Raising a lower bound one operator at a time: two Si–H σ bonds and one lone pair of silylamine with the three bonds at N each 32° out of plane

Silylamine (H₅NSi, SMILES N[SiH3]), with the three bonds at N each 32° out of plane. Bond lengths in Å: Si–H5, Si–H7 1.46. We keep 6 electrons in 5 localized RHF/cc-pVDZ orbitals, and freeze the other 20. Filled in the mean field: 1 = σ(Si–H5), 2 = σ(Si–H7), 3 = sp(N). Empty: 4 = σ*(Si–H5), 5 = σ*(Si–H7).

Let a_p and b_p remove an up and a down electron from orbital p, and E_pq = a_p†a_q + b_p†b_q. Then H = Σ h_pq E_pq + ½ Σ (pq|rs) (E_pq E_rs − δ_qr E_ps) is defined by these rounded integrals, with h_pq = h_qp and (pq|rs) = (qp|rs) = (rs|pq). Any others are set to zero. That can drop small repulsion integrals. With that and the rounding, this H is only a model of the active space. Energies are in millihartree.
h11 = −2103, h22 = −2103, h33 = −2105, h44 = −1480, h55 = −1480, h12 = −76, h13 = −6, h14 = −40, h15 = −52, h23 = −6, h24 = −52, h25 = −40, h34 = 18, h35 = 18, h45 = −70
(11|11) = 598, (11|22) = 265, (11|33) = 214, (11|44) = 493, (11|55) = 294, (22|22) = 598, (22|33) = 214, (22|44) = 294, (22|55) = 493, (33|33) = 710, (33|44) = 242, (33|55) = 242, (44|44) = 457, (44|55) = 312, (55|55) = 457
(12|12) = 5, (14|14) = 110, (15|15) = 16, (24|24) = 16, (25|25) = 110, (34|34) = 5, (35|35) = 5, (45|45) = 22
(11|12) = 6, (11|13) = −9, (11|14) = −83, (11|24) = 32, (11|25) = 42, (11|45) = 21, (22|12) = 6, (22|14) = 42, (22|15) = 32, (22|23) = −9, (22|25) = −83, (22|45) = 21, (33|13) = 5, (33|14) = 23, (33|23) = 5, (33|25) = 23, (33|34) = −26, (33|35) = −26, (44|13) = −6, (44|14) = −57, (44|24) = 21, (44|25) = 41, (44|45) = 12, (55|14) = 41, (55|15) = 21, (55|23) = −6, (55|25) = −57, (55|45) = 12
(12|14) = 8, (12|15) = 7, (12|24) = 7, (12|25) = 8, (12|45) = 7, (14|15) = 9, (14|25) = 8, (14|45) = −5, (15|24) = 7, (15|45) = 14, (24|25) = 9, (24|45) = 14, (25|45) = −5

E₀ is the lowest energy of this finite-basis H for N↑ = 3 up and N↓ = 3 down electrons. Write u_p = a_p†a_p and d_p = b_p†b_p for the occupations. ⟨H⟩ is linear in the moments, the expectation values of normal-ordered products, which make up the reduced density matrices (RDMs). As H is real, we can take the state to be real, so that a product and its adjoint have the same moment. We also average every state over exchanging up and down, so that ⟨d1⟩ = ⟨u1⟩ and so on. Minimizing ⟨H⟩ over all values of the moments that meet a chosen set of necessary conditions is a semidefinite program, and gives a lower bound (the variational 2-RDM method, or bootstrap).

The N-representability conditions that we impose are:
- Sum rules: ⟨(N↑ − 3)X⟩ = ⟨(N↓ − 3)X⟩ = 0, where X is 1, a_p†a_q or b_p†b_q.
- Box bounds: a product of occupations has a moment between 0 and 1, and any other moment is within ±0.5.
- ⟨A†A⟩ ≥ 0 for each single operator A that is a product of one or two creators or annihilators.
- The square O†O has ⟨O†O⟩ ≥ 0 for every real combination O of the operators in a chosen basis, so that their moment matrix ⟨A†B⟩ is positive semidefinite. It has a block for each way of changing N↑ and N↓, up to exchanging them: a†a (with b†b and 1), a†b, aa, ba, a†a†, a†b†, a and a†. Complete blocks give the P (pair), Q (hole pair) and G (particle–hole) conditions.

This H is small enough to diagonalize, so we do that first. To make a trial state, we take the main kets of the exact lowest state, and optimize and round their amplitudes. This trial state, which we don't normalize, gives an upper bound. In its kets, pq creates the singlet pair a_p†b_q† + a_q†b_p†, and pp creates a_p†b_p†.
ψ = 200|11 22 33⟩ − 17|11 33 55⟩ − 17|22 33 44⟩ + 2|11 22 34⟩ + 2|11 22 35⟩ − 2|11 33 44⟩ − 2|22 33 55⟩ − |11 33 45⟩ − |12 33 44⟩ + |12 33 45⟩ − |12 33 55⟩ − |22 33 45⟩ + |33 44 55⟩
Its energy is U ≈ −7973.542, and its correlation energy, counted from its first ket, is 20. The orbitals hold 1.99, 1.99, 2.00, 0.01 and 0.01 electrons. By the gap we mean U minus the lower bound, and by a gain or loss a rise or fall of the lower bound. We also solve with complete blocks beforehand, and use that bound and E₀ to judge our progress and decide when to stop.

We start with the operators that come nearest to annihilating ψ, those whose ⟨A†A⟩ in ψ is under 0.1 times its average over all states with this number and spin:
Block a†a: all but the constant, u1, u2, u3, a4†a1, a4†a2, a4†a3, a5†a1, a5†a2, a5†a3, d1, d2, d3, b4†b1, b4†b2, b4†b3, b5†b1, b5†b2 and b5†b3
Block a†b: all but a4†b1, a4†b2, a4†b3, a5†b1, a5†b2 and a5†b3
Block aa: all but a2a1, a3a1 and a3a2
Block ba: all but b1a1, b2a1, b3a1, b1a2, b2a2, b3a2, b1a3, b2a3 and b3a3
Block a†a†: all but a4†a5†
Block a†b†: all but a4†b4†, a4†b5†, a5†b4† and a5†b5†
Block a: a4, a5
Block a†: a1†, a2†, a3†
The bound is then −8332.

At each step we look for single operators or small groups that would rule out the current minimizer, and shortlist them, mainly by cheap estimates that use ψ. We try each candidate by solving again, and keep the one that raises the bound most per operator. Those that we show or work through are picked afterwards: the winner, and a sample that favours large gains and violations. Choices are made before rounding, and ties or very near ties are broken arbitrarily. Gains, losses and computed bounds follow from the rounded gaps, so a very small gain or loss shows as zero. Moments, matrix entries, weights and other diagnostics are each rounded from unrounded values, so they can disagree in the last digits, or show as zero when small. Numbers are computed in floating point unless they are called proved. Proved bounds are rounded outwards, and the windows between them come from the printed numbers, as do percentages. By the minimizer we mean the optimal moments, taken near their analytic centre if they aren't unique.

The dual solution is a certificate: it writes ⟨H⟩ as the bound plus nonnegative terms, such as weighted squares. A term's slack is its value in ψ, so the slacks add up to the gap and show where the bound, or ψ, falls short. In a tight certificate, an operator's square can therefore have a large weight only if the operator nearly annihilates ψ. A certificate's split into squares isn't unique, so squares that we quote in different places can come from different splits. In tables, O combines the new operators, and perhaps some already in the basis, so that its square has a negative average at the minimizer.

Step 1. The gap is 358. We try 29 candidates, and show 7.
Slack in each block or other part of the certificate, leaving out any that rounds to zero: box bounds 341, single operators 5, a†a 3, a†b 2, aa 1, ba 2, a†b† 4.
Terms with most slack, taking at most one from each block: 220(0.5 + ⟨a1†b1†b4a4⟩) has 91; 220(0.5 + ⟨a2†b2†b5a5⟩) has 91.
The off-diagonal moments that lower the minimizer's energy most, relative to ψ, are ⟨a1†b1†b4a4⟩ = −0.5 (−0.08 in ψ; coefficient 220 in ⟨H⟩, counting every term with this moment), ⟨a2†b2†b5a5⟩ = −0.5 (−0.08 in ψ; coefficient 220 in ⟨H⟩), ⟨d1a2†a4⟩ = −0.5 (0.00 in ψ; coefficient 128 in ⟨H⟩) and ⟨d2a1†a5⟩ = −0.5 (0.00 in ψ; coefficient 128 in ⟨H⟩).
add | O | ⟨O†O⟩ | in ψ | gain
a4†a1 | a2†a5 + a4†a1 + b1†b5 + b2†b5 | −2.0 | 1.0 | 167
a5†a2 | a1†a4 + a5†a2 + b1†b4 + b2†b4 | −2.0 | 1.0 | 167
d2 | a3†a5 − d2 + b3†b4 + b3†b5 | −2.0 | 0.93 | 47
b5†b2 | a1†a4 + a2†a4 + b1†b4 + b5†b2 | −2.0 | 1.0 | 167
b2a2 | b4a2 + b2a4 + 0.7 b2a2 | −0.91 | 0.50 | 140
a4†b5† | a1†b1† + a1†b2† + a2†b2† + a4†b5† | −2.0 | 1.0 | 112
a5†b4† | a1†b1† + a2†b1† + a2†b2† + a5†b4† | −2.0 | 1.0 | 112
We keep a4†a1, which moves an electron from σ(Si–H5) to σ*(Si–H5). To see why b1†b4 and a4†a1 go together, note that b1†b4|22 33 44⟩ = a4†a1|11 22 33⟩. These kets have amplitudes −17 and 200 in ψ, so they cancel in b1†b4 + 0.085 a4†a1. Its square averages to 0.000081 in ψ, against 0.0072 for b1†b4 alone. The new certificate has a4†a1 in the square of b1†b4 − 0.21 b4†b5 + 0.16 b1†b5 + 0.1 a4†a1 + …, with weight 1102, and its cross terms with a4†a1 supply all of the coefficient 220 of ⟨a1†b1†b4a4⟩ in ⟨H⟩.

Step 2. The gap is 191.4. We try 29 candidates, and show 7.
Terms with most slack: 220(0.5 + ⟨a2†b2†b5a5⟩) has 91.
Off the diagonal, the energy is lowered most by ⟨a2†b2†b5a5⟩ = −0.5 (−0.08 in ψ; coefficient 220 in ⟨H⟩), ⟨d3a3†a5⟩ = 0.5 (0.01 in ψ; coefficient −104 in ⟨H⟩), ⟨a2†b2†b5a4⟩ = −0.5 (0.00 in ψ; coefficient 36 in ⟨H⟩) and ⟨a1†b1†b5a5⟩ = −0.5 (−0.01 in ψ; coefficient 32 in ⟨H⟩).
The minimizer has ⟨a2†b2†b5a4⟩ = −0.5 (0.00 in ψ; coefficient 36 in ⟨H⟩), ⟨d2a3†a5⟩ = 0.5 (0.01 in ψ; coefficient 0 in ⟨H⟩), ⟨u2⟩ = 1.00, ⟨u4⟩ = 0.01, ⟨u2d3⟩ = 1.00, ⟨u2d4⟩ = 0.01, ⟨u2d5⟩ = 0.00 and ⟨a2†b2†b4a3⟩ = 0. For O = a2†b4 − a3†b2 − 0.7 a5†b2,
⟨O†O⟩ = [⟨u4⟩ − ⟨u2d4⟩] + [⟨u2⟩ − ⟨u2d3⟩] + 0.49[⟨u2⟩ − ⟨u2d5⟩] + 2⟨a2†b2†b4a3⟩ + 1.4⟨a2†b2†b5a4⟩ − 1.4⟨d2a3†a5⟩ = 0.00 + 0.00 + 0.49 + 0.00 − 0.70 − 0.70 = −0.91, against 0.47 in ψ.
Adding a5†b2 would constrain ⟨a2†b2†b5a5⟩, ⟨a2†b2†b5a4⟩ and ⟨a1†b2†b4a5⟩, whose box-bound terms have slack 91 + 18 + 14 = 123. It gains 132.1.
Other candidates:
add | O | ⟨O†O⟩ | in ψ | gain
u1, a5†a3, b5†b3 | b3†b5 − 0.6 u1 + 0.5 a5†a3 + 0.2 b5†b3 | −0.87 | 0.63 | 20.6
a5†a2 | a3†a2 + b2†b4 + 0.7 a5†a2 | −0.91 | 0.47 | 123.7
a4†b3 | a3†b4 − 0.4 a4†b3 | −0.24 | 0.16 | 20.0
b1a1 | b5a5 + 0.4 b1a1 | −0.24 | 0.16 | 16.3
b2a2 | b4a4 + b5a5 + 0.7 b2a2 | −0.91 | 0.37 | 123.8
a5†b5† | a3†b5† + a5†b3† + 0.7 a5†b5† | −0.91 | 0.46 | 129.4
We keep a5†b2, which moves an electron from σ(Si–H7) to σ*(Si–H7) and flips its spin. Note that a2†b5|11 33 55⟩ = −a5†b2|11 22 33⟩. These kets have amplitudes −17 and 200 in ψ, so they cancel in a2†b5 − 0.085 a5†b2. Its square averages to 0.000081 in ψ, against 0.0072 for a2†b5 alone. The new certificate has a5†b2 in the square of a2†b5 + 0.17 a4†b5 − 0.17 a5†b2 + 0.16 a2†b4 + …, with weight 662, and its cross terms with a5†b2 supply all of the coefficient 220 of ⟨a2†b2†b5a5⟩ in ⟨H⟩.

Step 3. The gap is 59.3. We try 26 candidates, and show 11.
(a) The minimizer has ⟨a3†b3†b4a4⟩ = −0.5 (0.00 in ψ; coefficient 10 in ⟨H⟩), ⟨u3⟩ = 1, ⟨u4⟩ = 0.02, ⟨u3d3⟩ = 1 and ⟨u4d4⟩ = 0.00. For O = a3†b3† + 0.4 a4†b4†,
⟨O†O⟩ = [1 − 2⟨u3⟩ + ⟨u3d3⟩] + 0.16[1 − 2⟨u4⟩ + ⟨u4d4⟩] + 0.8⟨a3†b3†b4a4⟩ = 0.00 + 0.15 − 0.40 = −0.25, against 0.16 in ψ.
Adding a4†b4† would constrain ⟨a2†b2†b4a4⟩ and ⟨a3†b3†b4a4⟩, whose box-bound terms have slack 16 + 5 = 21. It gains 30.0.
(b) The minimizer has ⟨a2†b2†b4a4⟩ = −0.5 (−0.01 in ψ; coefficient 32 in ⟨H⟩), ⟨u2⟩ = 0.98 and ⟨u2d4⟩ = 0.02. For O = a2†b4 − 0.4 a4†b2,
⟨O†O⟩ = [⟨u4⟩ − ⟨u2d4⟩] + 0.16[⟨u2⟩ − ⟨u2d4⟩] + 0.8⟨a2†b2†b4a4⟩ = 0.00 + 0.15 − 0.40 = −0.25, against 0.15 in ψ.
Adding a4†b2 would constrain ⟨a2†b2†b4a4⟩, whose box-bound term has slack 16. It gains 18.4.
(c) The minimizer has ⟨u2d2⟩ = 0.96. For O = b4a4 + 0.4 b2a2,
⟨O†O⟩ = ⟨u4d4⟩ + 0.16⟨u2d2⟩ + 0.8⟨a2†b2†b4a4⟩ = 0.00 + 0.15 − 0.40 = −0.25, against 0.16 in ψ.
Adding b2a2 would constrain ⟨a2†b2†b4a4⟩, whose box-bound term has slack 16. It gains 20.6.
Gains from other candidates: a4†a2 → 17.3; a5†a1 → 17.5; b4†b2 → 17.3; b4†b3 → 4.9; a5†b1 → 18.3; b3a3 → 9.7; a4†b4† and a5†b5† → 52.6; a5†b5† → 28.2.
We keep a4†b4†, which puts a pair into σ*(Si–H5). Note that a1†b1†|22 33 44⟩ = a4†b4†|11 22 33⟩. These kets have amplitudes −17 and 200 in ψ, so they cancel in a1†b1† + 0.085 a4†b4†. Its square averages to 0.00016 in ψ, against 0.0073 for a1†b1† alone. The new certificate has a4†b4† in the square of a1†b1† + 0.2 a2†b2† + 0.12 a4†b4† − 0.09 a3†b5† + …, with weight 669, and its cross terms with a4†b4† supply all of the coefficient 32 of ⟨a2†b2†b4a4⟩ in ⟨H⟩.

Step 4. The gap is 29.34. We try 26 candidates, and show 7.
Terms with most slack: 32(0.5 + ⟨a1†b1†b5a5⟩) has 16; 10(0.5 + ⟨a3†b3†b5a5⟩) has 5.
Off the diagonal, the energy is lowered most by ⟨a1†b1†b5a5⟩ = −0.5 (−0.01 in ψ; coefficient 32 in ⟨H⟩), ⟨a2†b2†b5a5⟩ = −0.111 (−0.084 in ψ; coefficient 220 in ⟨H⟩), ⟨a3†b3†b5a5⟩ = −0.5 (0.00 in ψ; coefficient 10 in ⟨H⟩) and ⟨a1†b1†b4a4⟩ = −0.103 (−0.084 in ψ; coefficient 220 in ⟨H⟩).
The minimizer has ⟨a3†b3†b5a5⟩ = −0.5 (0.00 in ψ; coefficient 10 in ⟨H⟩), ⟨u3⟩ = 1.00, ⟨u5⟩ = 0.01 and ⟨u3u5⟩ = 0.01. For O = b3†b5 + 0.4 a5†a3,
⟨O†O⟩ = [⟨u5⟩ − ⟨u3u5⟩] + 0.16[⟨u3⟩ − ⟨u3u5⟩] + 0.8⟨a3†b3†b5a5⟩ = 0.00 + 0.16 − 0.40 = −0.24, against 0.16 in ψ.
Adding a5†a3 would constrain ⟨a3†b3†b5a5⟩, whose box-bound term has slack 5.0. It gains 4.86.
Other candidates:
add | O | ⟨O†O⟩ | in ψ | gain
a5†a1 | b1†b5 + 0.4 a5†a1 | −0.24 | 0.15 | 15.12
a5†a2 | b1†b4 + b2†b5 + 0.2 a4†a1 + 0.2 a5†a2 | −0.029 | 0.024 | 1.06
a4†b1 | a2†b5 + 0.9 a1†b4 − 0.2 a4†b1 − 0.2 a5†b2 | −0.021 | 0.026 | 0.92
a5†b1 | a1†b5 − 0.4 a5†b1 | −0.24 | 0.15 | 14.96
b1a1 | b5a5 + 0.4 b1a1 | −0.24 | 0.16 | 17.14
a5†b5† | a3†b3† + 0.4 a5†b5† | −0.24 | 0.16 | 22.60
We keep a5†b5†, which puts a pair into σ*(Si–H7). Note that a2†b2†|11 33 55⟩ = a5†b5†|11 22 33⟩. These kets have amplitudes −17 and 200 in ψ, so they cancel in a2†b2† + 0.085 a5†b5†. Its square averages to 0.00016 in ψ, against 0.0073 for a2†b2† alone. The new certificate has a5†b5† in the square of a2†b2† − 0.37 a2†b5† − 0.37 a5†b2† + 0.3 a1†b1† + 0.1 a5†b5† + …, with weight 541, and its cross terms with a5†b5† supply all of the coefficient 32 of ⟨a1†b1†b5a5⟩ in ⟨H⟩.

If a square averages to −v at the minimizer, forcing it up to zero should raise the bound by about kv²/2, where k is its stiffness. A new operator often gains more than that, since it allows other squares too. One extra solve gives the stiffness of every square: 1/k = gᵀ(∇²Φ)⁻¹g, where g is the gradient of that average with respect to the independent moments, and Φ = −μ Σ log det is the interior-point solver's barrier, summed over the blocks and scalar inequalities, at the central path's point with μ = gap/200. These estimates can be a poor guide, so we leave them out at steps where box bounds account for much of the gap, and out of a step's table, or its set of worked examples, if that has an estimate far above the gap.

Step 5. The gap is 6.74. We try 25 candidates, and show 10.
Terms with most slack: the square of b1†b4 + 0.6 a3†a1 + 0.5 b1†b5 + 0.39 a1†a2 + … with weight 246 has 2.3; the square of a2†b5 + 0.94 a1†b1 − 0.6 a5†b4 + 0.57 a4†b5 + … with weight 154 has 1.8.
(a) The minimizer has ⟨u1d2⟩ = 0.978 (0.985 in ψ) and ⟨a1†b2†b4a5⟩ = −0.07 (0.00 in ψ; coefficient 28 in ⟨H⟩). For A = a1†b2†, B = a2†b1† and C = a4†b5†,
⟨A†A⟩ = 1 − ⟨u1⟩ − ⟨u2⟩ + ⟨u1d2⟩ = 0.001
⟨A†B⟩ = ⟨a1†b2†b1a2⟩ = 0.000, ⟨B†B⟩ = 1 − ⟨u1⟩ − ⟨u2⟩ + ⟨u1d2⟩ = 0.001
⟨A†C⟩ = ⟨a1†b2†b5a4⟩ = −0.07, ⟨B†C⟩ = ⟨a1†b2†b4a5⟩ = −0.07, ⟨C†C⟩ = 1 − ⟨u4⟩ − ⟨u5⟩ + ⟨u4d5⟩ = 0.99
So O = A + B + 0.1C has ⟨O†O⟩ = −0.016, against 0.0083 in ψ.
Adding a4†b5† would give the enlarged matrix the lowest eigenvalue −0.010, whose eigenvector's square has stiffness 18000, which suggests a gain of 0.90. It gains 1.93.
(b) The minimizer has ⟨u4d4⟩ = 0.001 (0.007 in ψ), ⟨a1†b1†b4a4⟩ = −0.103 (−0.084 in ψ; coefficient 220 in ⟨H⟩) and ⟨u1d1⟩ = 0.99. For O = b4a4 + 0.1 b1a1,
⟨O†O⟩ = ⟨u4d4⟩ + 0.01⟨u1d1⟩ + 0.2⟨a1†b1†b4a4⟩ = 0.0010 + 0.0099 − 0.0206 = −0.0097, against 0.00039 in ψ.
Adding b1a1 would give eigenvalue −0.010 and stiffness 52000, so we expect 2.6. It gains 2.83.
(c) The minimizer has ⟨a1†b2†b4a5⟩ = −0.07 (0.00 in ψ; coefficient 28 in ⟨H⟩) and ⟨a1†b1†b4a4⟩ = −0.103 (−0.084 in ψ; coefficient 220 in ⟨H⟩). For A = a1†b4, B = a4†b1 and C = a5†b2,
⟨A†A⟩ = ⟨u4⟩ − ⟨u1d4⟩ = 0.0112
⟨A†B⟩ = −⟨a1†b1†b4a4⟩ = 0.103, ⟨B†B⟩ = ⟨u1⟩ − ⟨u1d4⟩ = 0.99
⟨A†C⟩ = −⟨a1†b2†b4a5⟩ = 0.069, ⟨B†C⟩ = −⟨a1†b5†b4a2⟩ = 0.01, ⟨C†C⟩ = ⟨u2⟩ − ⟨u2d5⟩ = 0.99
So O = A − 0.1B − 0.07C has ⟨O†O⟩ = −0.0042, against 0.0045 in ψ.
Adding a4†b1 would give eigenvalue −0.012 and stiffness 9700, so we expect 0.70. It gains 0.98.
Gains from other candidates: a5†a1 → 0.66; a5†a2 → 1.12; b4†b2 → 0.59; b5†b1 → 0.57; a5†b1 → 0.69; b2a2 → 2.80; a5†b4† → 1.93.
We keep b1a1, which takes a pair from σ(Si–H5). Note that b4a4|22 33 44⟩ = b1a1|11 22 33⟩. These kets have amplitudes −17 and 200 in ψ, so they cancel in b4a4 + 0.085 b1a1. Its square averages to 0.00016 in ψ, against 0.0073 for b4a4 alone. The new certificate has b1a1 in the square of b4a4 − 0.22 b4a1 − 0.22 b1a4 + 0.09 b1a1 + …, with weight 385, and its cross terms with b1a1 supply 70 of the coefficient 220 of ⟨a1†b1†b4a4⟩ in ⟨H⟩.

Step 6. The gap is 3.91. We try 29 candidates, and show 9.
(a) The minimizer has ⟨a1†b2†b4a5⟩ = −0.06 (0.00 in ψ; coefficient 28 in ⟨H⟩) and ⟨a1†b2†b5a4⟩ = −0.05 (0.00 in ψ; coefficient 32 in ⟨H⟩). For A = a2†b1†, B = a1†b2† and C = a4†b5†,
⟨A†A⟩ = 1 − ⟨u1⟩ − ⟨u2⟩ + ⟨u1d2⟩ = 0.0018
⟨A†B⟩ = ⟨a1†b2†b1a2⟩ = 0.0003, ⟨B†B⟩ = 1 − ⟨u1⟩ − ⟨u2⟩ + ⟨u1d2⟩ = 0.002
⟨A†C⟩ = ⟨a1†b2†b4a5⟩ = −0.058, ⟨B†C⟩ = ⟨a1†b2†b5a4⟩ = −0.051, ⟨C†C⟩ = 1 − ⟨u4⟩ − ⟨u5⟩ + ⟨u4d5⟩ = 0.98
So O = A + 0.9B + 0.1C has ⟨O†O⟩ = −0.0070, against 0.0084 in ψ.
Adding a4†b5† would give eigenvalue −0.0055 and stiffness 7700, so we expect 0.12. It gains 1.13.
(b) The minimizer has ⟨a1†b2†b5a4⟩ = −0.05 (0.00 in ψ; coefficient 32 in ⟨H⟩). For A = b1†b4, B = b2†b5, C = a4†a1 and D = a5†a2,
⟨A†A⟩ = ⟨u4⟩ − ⟨u1u4⟩ = 0.009
⟨A†B⟩ = −⟨a1†a5†a4a2⟩ = 0.0026, ⟨B†B⟩ = ⟨u5⟩ − ⟨u2u5⟩ = 0.009
⟨A†C⟩ = ⟨a1†b1†b4a4⟩ = −0.088, ⟨B†C⟩ = ⟨a1†b2†b5a4⟩ = −0.051, ⟨C†C⟩ = ⟨u1⟩ − ⟨u1u4⟩ = 0.99
⟨A†D⟩ = ⟨a1†b2†b5a4⟩ = −0.051, ⟨B†D⟩ = ⟨a2†b2†b5a5⟩ = −0.092, ⟨C†D⟩ = −⟨a1†a5†a4a2⟩ = 0.00, ⟨D†D⟩ = ⟨u2⟩ − ⟨u2u5⟩ = 0.99
So O = A + B + 0.1C + 0.1D has ⟨O†O⟩ = −0.013, against 0.0002 in ψ.
Adding a5†a2 would give eigenvalue −0.0088 and stiffness 14000, so we expect 0.54. It gains 0.81.
Gains from other candidates: the constant → 0.07; u3 → 0.08; b4†b2 → 0.32; a4†b1 → 0.74; a5†b1 → 0.25; b2a2 → 0.73; a5†b4† → 1.13.
We keep a4†b5†, which puts a pair into σ*(Si–H5) and σ*(Si–H7).

Step 7. The gap is 2.780. We try 29 candidates, and show 8.
(a) The minimizer has ⟨a1†b2†b4a5⟩ = −0.036 (−0.005 in ψ; coefficient 28 in ⟨H⟩). For A = a1†b4, B = a2†b5, C = a4†b1 and D = a5†b2,
⟨A†A⟩ = ⟨u4⟩ − ⟨u1d4⟩ = 0.0085
⟨A†B⟩ = −⟨a1†b5†b4a2⟩ = 0.0019, ⟨B†B⟩ = ⟨u5⟩ − ⟨u2d5⟩ = 0.0089
⟨A†C⟩ = −⟨a1†b1†b4a4⟩ = 0.087, ⟨B†C⟩ = −⟨a1†b2†b4a5⟩ = 0.036, ⟨C†C⟩ = ⟨u1⟩ − ⟨u1d4⟩ = 0.99
⟨A†D⟩ = −⟨a1†b2†b4a5⟩ = 0.036, ⟨B†D⟩ = −⟨a2†b2†b5a5⟩ = 0.091, ⟨C†D⟩ = −⟨a1†b5†b4a2⟩ = 0.00, ⟨D†D⟩ = ⟨u2⟩ − ⟨u2d5⟩ = 0.99
So O = A + B − 0.1C − 0.1D has ⟨O†O⟩ = −0.0090, against 0.00023 in ψ.
Adding a4†b1 would give eigenvalue −0.0055 and stiffness 33000, so we expect 0.50. It gains 0.558.
(b) The minimizer has ⟨u4⟩ = 0.0088 (0.0075 in ψ) and ⟨u5⟩ = 0.0091 (0.0075 in ψ). For A = a3†a4†, B = a3†a5† and C = a4†a5†,
⟨A†A⟩ = 1 − ⟨u3⟩ − ⟨u4⟩ + ⟨u3u4⟩ = 0.00001
⟨A†B⟩ = −⟨a4†a5⟩ + ⟨u3a4†a5⟩ = 0.00002, ⟨B†B⟩ = 1 − ⟨u3⟩ − ⟨u5⟩ + ⟨u3u5⟩ = 0.00010
⟨A†C⟩ = ⟨a3†a5⟩ − ⟨u4a3†a5⟩ = 0.0065, ⟨B†C⟩ = −⟨a3†a4⟩ + ⟨u5a3†a4⟩ = −0.010, ⟨C†C⟩ = 1 − ⟨u4⟩ − ⟨u5⟩ + ⟨u4u5⟩ = 0.99
So O = A − 0.8B − 0.01C has ⟨O†O⟩ = −0.00015, against 0.000063 in ψ.
Adding a4†a5† would give eigenvalue −0.00018 and stiffness 11000, so we expect less than 0.001. It gains 0.023.
Gains from other candidates: a4†a2 → 0.052; a5†a2 → 0.631; b4†b1 and b5†b2 → 0.653; a4†b2 → 0.045; b2a2 → 0.619; a5†b4† → 0.365.
We keep a5†a2, which moves an electron from σ(Si–H7) to σ*(Si–H7).

Step 8. The gap is 2.149. We try 30 candidates, and show 11.
Slack by part: a†a 0.76, a†b 0.32, ba 0.36, a†a† 0.07, a†b† 0.64.
Terms with most slack: the square of b1†b2 + 0.97 a1†a2 − 0.91 a2†a1 − 0.87 b2†b1 + … with weight 24 has 0.6; the square of a1†b1† + 0.83 a2†b2† − 0.74 a4†b1† + 0.72 a3†b5† + … with weight 183 has 0.34; the square of a2†b5 + 0.42 a3†b1 − 0.24 a2†b2 + 0.19 a1†b4 + … with weight 422 has 0.25.
(a) The minimizer has ⟨a1†b2†b4a5⟩ = −0.04 (0.00 in ψ; coefficient 28 in ⟨H⟩). For A = a1†b4, B = a2†b5, C = a4†b1 and D = a5†b2,
⟨A†A⟩ = ⟨u4⟩ − ⟨u1d4⟩ = 0.0083
⟨A†B⟩ = −⟨a1†b5†b4a2⟩ = 0.0029, ⟨B†B⟩ = ⟨u5⟩ − ⟨u2d5⟩ = 0.0082
⟨A†C⟩ = −⟨a1†b1†b4a4⟩ = 0.089, ⟨B†C⟩ = −⟨a1†b2†b4a5⟩ = 0.045, ⟨C†C⟩ = ⟨u1⟩ − ⟨u1d4⟩ = 0.99
⟨A†D⟩ = −⟨a1†b2†b4a5⟩ = 0.045, ⟨B†D⟩ = −⟨a2†b2†b5a5⟩ = 0.088, ⟨C†D⟩ = −⟨a1†b5†b4a2⟩ = 0.00, ⟨D†D⟩ = ⟨u2⟩ − ⟨u2d5⟩ = 0.99
So O = A + B − 0.1C − 0.1D has ⟨O†O⟩ = −0.011, against 0.0002 in ψ.
Adding a4†b1 would give eigenvalue −0.0067 and stiffness 32000, so we expect 0.72. It gains 0.663.
(b) The minimizer has ⟨a1†b4†b5a5⟩ = −0.00091 (0.0000 in ψ; coefficient 56 in ⟨H⟩), ⟨a2†b2†b5a5⟩ = −0.0881 (−0.084 in ψ; coefficient 220 in ⟨H⟩), ⟨u1d4⟩ = 0.0004, ⟨u2d2⟩ = 0.99, ⟨u5d5⟩ = 0.0077 and ⟨a1†b4†b2a2⟩ = 0.0001. For O = b5a5 + 0.8 b4a1 + 0.1 b2a2,
⟨O†O⟩ = ⟨u5d5⟩ + 0.64⟨u1d4⟩ + 0.01⟨u2d2⟩ + 1.6⟨a1†b4†b5a5⟩ + 0.2⟨a2†b2†b5a5⟩ + 0.16⟨a1†b4†b2a2⟩ = 0.00770 + 0.00026 + 0.00990 − 0.00146 − 0.01762 + 0.00002 = −0.00120, against 0.00056 in ψ.
Adding b2a2 would give eigenvalue −0.0034 and stiffness 69000, so we expect 0.40. It gains 0.405.
Gains from other candidates: u3 → 0.018; a4†a2, a5†a1 and b4†b2 → 0.230; d3 → 0.018; b4†b1 → 0.022; b5†b1 → 0.029; a2a1 and a3a2 → 0.032; b2a1 → 0.072; a4†a5† → 0.060; a5†b4† → 0.072.
We keep a4†b1, which moves an electron from σ(Si–H5) to σ*(Si–H5) and flips its spin.

Step 9. The gap is 1.486. We try 26 candidates, and show 10.
Terms with most slack: the square of b1†b4 − 0.8 b2†b5 − 0.76 b1†b2 + 0.72 a2†a1 + … with weight 27 has 0.42; the square of a2†b2† + 0.66 a1†b1† − 0.59 a2†b5† − 0.55 a4†b1† + … with weight 374 has 0.24; the square of b4a4 − 0.13 b4a1 − 0.13 b1a4 + 0.12 b5a5 + … with weight 346 has 0.17.
(a) The minimizer has ⟨a4†b4†b5a5⟩ = 0.0004 (0.0017 in ψ; coefficient 44 in ⟨H⟩), ⟨a2†b2†b4a4⟩ = −0.019 (−0.010 in ψ; coefficient 32 in ⟨H⟩), ⟨a1†b1†b5a5⟩ = −0.016 (−0.010 in ψ; coefficient 32 in ⟨H⟩), ⟨u1d1⟩ = 0.99, ⟨u2d2⟩ = 0.99, ⟨u4d4⟩ = 0.0077, ⟨u5d5⟩ = 0.0073, ⟨a1†b1†b2a2⟩ = 0.00, ⟨a1†b1†b4a4⟩ = −0.086 and ⟨a2†b2†b5a5⟩ = −0.086. For O = b5a5 + 0.9 b4a4 + 0.1 b1a1 + 0.1 b2a2,
⟨O†O⟩ = ⟨u5d5⟩ + 0.81⟨u4d4⟩ + 0.01⟨u1d1⟩ + 0.01⟨u2d2⟩ + 1.8⟨a4†b4†b5a5⟩ + 0.2⟨a1†b1†b5a5⟩ + 0.2⟨a2†b2†b5a5⟩ + 0.18⟨a1†b1†b4a4⟩ + 0.18⟨a2†b2†b4a4⟩ + 0.02⟨a1†b1†b2a2⟩ = 0.0333 (diagonal) − 0.0386 (cross terms) = −0.0053, against 0.00045 in ψ.
Adding b2a2 would give eigenvalue −0.0032 and stiffness 73000, so we expect 0.37. It gains 0.372.
(b) The minimizer has ⟨u4⟩ = 0.0084 (0.0075 in ψ). For A = a3†a4†, B = a1†a4† and C = a4†a5†,
⟨A†A⟩ = 1 − ⟨u3⟩ − ⟨u4⟩ + ⟨u3u4⟩ = 0.00003
⟨A†B⟩ = −⟨a1†a3⟩ + ⟨u4a1†a3⟩ = 0.00002, ⟨B†B⟩ = 1 − ⟨u1⟩ − ⟨u4⟩ + ⟨u1u4⟩ = 0.00007
⟨A†C⟩ = ⟨a3†a5⟩ − ⟨u4a3†a5⟩ = 0.0099, ⟨B†C⟩ = ⟨a1†a5⟩ − ⟨u4a1†a5⟩ = −0.0083, ⟨C†C⟩ = 1 − ⟨u4⟩ − ⟨u5⟩ + ⟨u4u5⟩ = 0.98
So O = A − 0.7B − 0.02C has ⟨O†O⟩ = −0.00020, against 0.00018 in ψ.
Adding a4†a5† would give eigenvalue −0.00034 and stiffness 570000, so we expect 0.033. It gains 0.061.
Gains from other candidates: u1 → 0.021; a4†a2 → 0.053; a5†a1 → 0.048; b4†b1 → 0.016; b4†b2 → 0.016; a4†b2 → 0.035; a5†b1 → 0.054; b3a1 → 0.015.
We keep b2a2, which takes a pair from σ(Si–H7).

With 9 operators added, the bound is −7974.656 and the gap is 1.114. We stop here, because little is left to gain in this way.

To judge what completing one block would gain, we can add up kv²/2 over the negative eigenvectors that it would have at the last minimizer:
block | lowest eigenvalue | Σ kv²/2 | gain
a†a | −0.0018 | 0.29 | 0.332
a†b | −0.00023 | 0.023 | 0.062
aa | −0.00011 | 0.013 | 0.026
ba | −0.00028 | 0.020 | 0.044
a†a† | −0.00030 | 0.029 | 0.054
a†b† | −0.000086 | 0.008 | 0.016
Completing every block, which gives all of P, Q and G, would leave a gap of 0.760. Adding the T1 and T2 conditions as well, ⟨O†O + OO†⟩ ≥ 0 for every cubic O, would leave 0.241.

To see which of the first 8 choices still matter, we take each out of the final basis in turn:
operators | gain when added | loss if removed now
a4†a1 | 167 | 0.618
a5†b2 | 132.1 | 0.630
a4†b4† | 30.0 | 5.83
a5†b5† | 22.60 | 5.83
b1a1 | 2.83 | 0.372
a4†b5† | 1.13 | 0.743
a5†a2 | 0.631 | 0.618
a4†b1 | 0.663 | 0.630

The sum-of-squares certificate for the conditions that we chose, rounded to rational numbers and verified in exact arithmetic, proves E₀ ≥ −7974.656. These are some of its main squares:
weight | operator | slack
569 | a1†b1† − 0.51 a4†b1† + 0.24 a4†b3† + 0.19 a5†b2† + … | 0.09
569 | a2†b2† − 0.51 a2†b5† + 0.24 a3†b5† + 0.2 a1†b4† + … | 0.09
280 | a2†b5 − 0.62 a2†b2 − 0.26 a3†b1 − 0.16 a3†b5 + … | 0.04
276 | a1†b4 − 0.63 a1†b1 − 0.27 a3†b2 − 0.16 a3†b4 + … | 0.04
214 | b2†b5 + 0.35 a3†a1 − 0.31 a3†a2 + 0.22 b1†b4 + … | 0.06
181 | b4a4 − 0.43 b4a1 − 0.43 b1a4 + 0.22 b5a5 + … | 0.04
Since a1†b1† puts an electron into the nearly full σ(Si–H5), it nearly annihilates ψ, and its square averages to only 0.0073 there.

With the trial state, we have proved −7974.656 ≤ E₀ ≤ −7973.541, a window of 1.115, or 5.6% of ψ's correlation energy. Our earlier diagonalization gave E₀ ≈ −7973.783, so the lower bound is off by 0.873 and the upper by 0.242.